Gap of a valence-bond solid of spin 3

An infinite chain repeats the sites A, B, of spins 3, 3. H = Σhᵢ has 2P(6) on AB and P(2) + P(3) + 3P(4) + 3P(5) + P(6) on BA, where P(J) projects two neighbours on total spin J. Bound the bulk gap Δ.

All bounds are rounded outwards (lower ones down, upper ones up). The percentage width comes from the printed bounds, as does the percentage after “at least”, which is rounded down.

The ground state Ω has n = 1, 5 spin-½ singlets on AB, BA, which caps J at 5, 1, and is unique by the AKLT argument. With x = Sᵢ·Sᵢ₊₁:
AB: J = 0, 1, 2, 3, 4, 5, 6 has x = −12, −11, −9, −6, −2, 3, 9, so h = (x + 12)(x + 11)(x + 9)(x + 6)(x + 2)(x − 3)/3742200
BA: J = 0, 1, 2, 3, 4, 5, 6 has x = −12, −11, −9, −6, −2, 3, 9, so h = (x + 12)(x + 11)(251x⁴ − 710x³ − 16005x² − 10800x + 282204)/7484400

Upper bounds. The single mode ΣuᵢSᵢᶻΩ is orthogonal to Ω. Sᵢᶻ raises a bond's total spin J by at most 1, so the bond costs K|uᵢ − uᵢ₊₁|², with K the product of the top J's probability, the mean squared matrix element and the first penalty. Correlations are ⟨SᵢᶻSⱼᶻ⟩ = (Sᵢ+1)(Sⱼ+1)/3 times −n/(n+2) for each bond between.
bond | J: probability | squared element | K | −n/(n+2)
AB | 0: 1/21, 1: 20/147, 2: 10/49, 3: 5/21, 4: 11/49, 5: 22/147 | 5 → 6: 13/22 | 26/147 | −1/3
BA | 0: 3/7, 1: 4/7 | 1 → 2: 5/2 | 10/7 | −5/7
For uᵢ = (−1)ⁱ a cell has energy 944/147 and squared norm 88/3, so Δ ≤ 118/539. Optimizing a plane wave that alters Ω's matrix-product tensors on 1, 2 sites (16, 184 parameters, 0.1 s) gives Δ ≤ 0.199, 0.151 at a phase per cell of 0. On 1 site, waves with Sᶻ = 0, 1, 2 give 0.199, 0.199, 0.677.

On three sites the penalized spins of the two bonds overlap by 6j symbols. The lowest sectors of h₁ + h₂ with several states in which both bonds can be penalized:
sites | total spin | bond spins | overlaps | least nonzero level
ABA | 3 | 6 × 2,3,4,5,6 | [[5√65/84,√91/42,3√13/154,√143/924,1/924]] | 0.5951
ABA | 4 | 6 × 2,3,4,5,6 | [[√65/12,√1001/66,√195/66,√55/132,1/132]] | (E − 1)²(E − 3)(8712E³ − 52272E² + 81457E − 14157) = 0, E = 0.1982
ABA | 5 | 6 × 2,3,4,5,6 | [[√1430/66,√2002/66,3√10/22,√110/66,1/33]] | 1
ABA | 6 | 6 × 3,4,5,6 | [[√462/33,3√6/11,2√33/33,1/11]] | 1
ABA | 7 | 6 × 4,5,6 | [[2√17/11,√187/22,5/22]] | (E − 3)(121E² − 726E + 630) = 0, E = (33 − 3√51)/11
ABA | 8 | 6 × 5,6 | [[√3/2,1/2]] | E² − 6E + 6 = 0, E = 3 − √3
BAB has the same least levels as ABA.
Over all sectors, listed or not, the nonzero levels are at least 0.1981 on ABA and BAB. As H² ≥ Σ(hᵢ + hᵢ₊₁)² − Σhᵢ², and h² is at most its largest weight times h, H² ≥ γH holds with γ, set by BA, equal to 0.1981 + 0.1981 − 3, which is not positive.

Lower bounds. Let εₘ be the least nonzero level of m consecutive terms with open ends. Terms more than 1 apart commute, so their products are ≥ 0, and ‖h‖ ≤ 3. Squaring the block and adding its translates, as Knabe did, then gives Δ ≥ (mεₘ − 3)/(m − 1), which no length below makes positive. More flexibly, a semidefinite program makes Σᵢⱼhᵢhⱼ/(m − |i − j|) − γΣhᵢ/m + Y⊗1 − 1⊗Y ≥ 0 on the block, where Y acts on the excited states of m − 1 terms, within each total spin. Over all translates Y cancels and only distant products are missing, so H² ≥ γH and Δ ≥ γ.
m | largest matrix | εₘ ≥ | its total spin and sites | unknowns in Y | γ | seconds
2 | 7 | 0.1981 | 4, ABA | 6 | fails (≈ −1.0) | 0.06
3 | 33 | 0.1702 | 3, ABAB | 188 | fails (≈ −0.014) | 0.5
4 | 189 | 0.1724 | 4, ABABA | 5778 | 0.127 | 51

What mattered at m = 4. Each version of that inequality is limited by a worst block state (uncertified), whose products at distance 0, 1, … add up to about the best γ, in units of its energy. With Y = 0 it has 15, 35, 35, 15% of its energy on successive terms (averaged over degenerate states), whereas Y forces equal shares, on average over where the block starts.
version | % of its energy in the leading parts of h | products by distance | γ
Y = 0 | BA(2): 50, AB(6): 37, BA(3): 12, BA(4): 1, the rest: <1 | 1.388, −1.732, 0.198, 0.006 | none
no products beyond distance 1 | BA(2): 45, AB(6): 37, BA(3): 16, BA(4): 2, the rest: <1 | 1.410, −1.715 | none
full | BA(2): 54, AB(6): 36, BA(3): 9, BA(4): 1, the rest: <1 | 1.375, −1.485, 0.229, 0.008 | 0.127

So 0.127 ≤ Δ ≤ 0.151, a width of 16% of the upper bound. The bound from the best explicit u above is too high by at least 44%.